The Hartree–Fock weight in 4-methylimidazole, from energy moments

4-Methylimidazole, C₄H₆N₂, has the SMILES Cc1c[nH]cn1, whose order numbers its heavy atoms. Its heavy atoms are held planar, with these (x, y, z) in Å and their images under x → −x: C1 (0, 0.23, 1.91), C2 (0, 0.13, 0.41), C3 (0, −0.99, −0.37), N4 (0, −0.54, −1.68), C5 (0, 0.83, −1.62), N6 (0, 1.26, −0.39), H on C1 (−0.88, 0.78, 2.27), H on C1 (0, −0.76, 2.37). The other hydrogens lie on the outer bisectors, with C–H = 1.09 Å and N–H = 1.01 Å. π means odd in x. Ĥ is the Coulomb Hamiltonian of 8 π electrons (36 more are frozen) in 7 orbitals: π₁² π₂² π₃² π₄² of Hartree–Fock (RHF) in cc-pVDZ, and the 3 virtual π combinations closest to the STO-3G space. Its rounded integrals define a finite-basis problem, not the continuum one. Energies are in mEh, with totals counted from E(RHF) = −263.877 Eh. The Fock levels are π₁ −597 (29% on N4), π₂ −542 (41% on C1), π₃ −385 (46% on N6), π₄ −308 (39% on C3), π₅ 282 (38% on C5), π₆ 343 (37% on C2) and π₇ 665 (47% each on C1 and H). Percentages are uncertified weights of orbitals on atoms (all H together) and, below, of vectors in excitations i → a of the RHF determinant (only the largest are listed).

ψ is the lowest of 490 ¹A′ states (in Cs), with energy E₀. Bound w = |⟨Φ|ψ⟩|², for the RHF determinant Φ, from its Lanczos coefficients a_k (diagonal) and b_k, which encode its energy moments, and a sharp floor under the second level. Bounds are rounded outwards. Widths are taken from the printed bounds; other table entries, intermediate steps and diagnostics use unrounded values.

As exceptions, (V/D)², the share of the variance and the share of the slack come from the printed numbers.

The second ¹A′ level (28% π₄ → π₆), rounded down, is β = 269. A verified Cholesky factorization of Ĥ − β plus a rank-one term proves that only ψ lies below it (this step needs the whole matrix, and is not timed below). So w is Φ's whole weight below 269. These are the heaviest excitations in ψ, each with the norm V and mean energy D of its part of ĤΦ, and the first-order weight (V/D)² (all uncertified):
excitation | coupling V | energy D | (V/D)² | weight in ψ
π₄² → π₅² | 74 | 732 | 0.010 | 0.011
π₃ π₄ → π₅ π₆ | 74 | 869 | 0.0073 | 0.0073
π₁ π₄ → π₅ π₆ | 64 | 1106 | 0.0033 | 0.0063
π₄² → π₆² | 71 | 833 | 0.0073 | 0.0055
π₃² → π₅² | 70 | 874 | 0.0064 | 0.0042

Their V² make up 44% of the variance, b₁² = 239.06². With a₁ = 0, Cantelli's inequality gives w ≥ 269²/(269² + 239.06²) ≈ 0.558. Next, a₂ = 1085.35, so the Ritz values are 542.675 ∓ √(542.675² + 239.06²) = −50.32 and 1135.67. As E₀ is below the first, averaging (Ĥ − 1135.67)² in Φ gives w ≤ (239.06² + 1135.67²)/1185.99² ≈ 0.958 (Gauss). For the other side, the pivots of the Lanczos matrix minus β start from d₁ = −269, with d₂ = 1085.35 − 269 + 239.06²/269 = 1028.8. Closing the chain with a* = β + b₂²/d₂ = 269 + 468.88²/1028.8 = 482.7 makes β an eigenvalue, with the levels −74.7, 269 and 1373.7 (Gauss–Radau) and the lowest eigenvector (1, −0.3123, 0.2627). No spectrum with these moments has less weight below β (Chebyshev–Markov–Stieltjes), so w ≥ 1/(1 + 0.3123² + 0.2627²) ≈ 0.857.

Repeating this for 8 steps (3 ms to find a_k and b_k), the lowest levels also enclose E₀ (Lehmann, Ritz). The last column uses the uncertified w = 0.93816:
k | a_k | b_k | d_k | a* | E₀ ≥ | E₀ ≤ | w ≥ | w ≤ | width/(1 − w)
1 | 0 | 239 | −269 | 57 | −212.5 | 0 | 0.558 | 1 | 7.1
2 | 1085 | 469 | 1029 | 483 | −74.7 | −50.3 | 0.857 | 0.958 | 1.6
3 | 1637 | 678 | 1154 | 667 | −60.8 | −56.4 | 0.919 | 0.944 | 0.40
4 | 2099 | 836 | 1431 | 757 | −58.33 | −57.47 | 0.9338 | 0.9398 | 0.097
5 | 2274 | 1122 | 1517 | 1099 | −57.91 | −57.66 | 0.9368 | 0.9388 | 0.032
6 | 2345 | 837 | 1246 | 832 | −57.792 | −57.734 | 0.93780 | 0.93835 | 0.0089
7 | 2349 | 1061 | 1517 | 1011 | −57.764 | −57.748 | 0.93807 | 0.93825 | 0.0029
8 | 1909 | 879 | 898 | 1130 | −57.7589 | −57.7540 | 0.938132 | 0.938191 | 0.00095

At k = 3, 77% of the slack is in the lower bound, whose spectrum puts 0.038 at 269. The true second level has 4.5×10⁻⁵, and the heaviest excited levels have 0.0086 at 623 (19% π₄² → π₅ π₆), 0.0042 at 698 (47% π₄ → π₇) and 0.0071 at 758 (18% π₄² → π₆²), uncertified. Lowering β to 106 or 8 would leave w ≥ 0.869 or 0.646. Knowing E₀ = −57.76 would give Eckart's w ≥ 269/326.76 ≈ 0.823, and Gordon's w ≤ 1/(1 + (57.76/239.06)²) ≈ 0.945, and then [0.924, 0.940] at k = 2, [0.9358, 0.9385] at k = 3 and [0.93770, 0.93826] at k = 4.

Varying C1–C2 (moving its two sides rigidly), with new orbitals each time:
C1–C2 | b₁ | a₂ | b₂ | β | w ≥ (Cantelli) | w at k = 2 | w later | heaviest excitation
1.30 Å | 239 | 1103 | 487 | 265 | 0.551 | [0.852, 0.959] | [0.9368, 0.9391] at k = 5 | 1.0% π₄² → π₅²
1.50 Å | 239 | 1085 | 469 | 269 | 0.558 | [0.857, 0.958] | [0.9368, 0.9388] at k = 5 | 1.1% π₄² → π₅²
1.70 Å | 239 | 1076 | 460 | 270 | 0.560 | [0.858, 0.957] | [0.9366, 0.9385] at k = 5 | 1.1% π₄² → π₅²
1.80 Å | 239 | 1072 | 458 | 270 | 0.560 | [0.858, 0.957] | [0.9364, 0.9383] at k = 5 | 1.1% π₄² → π₅²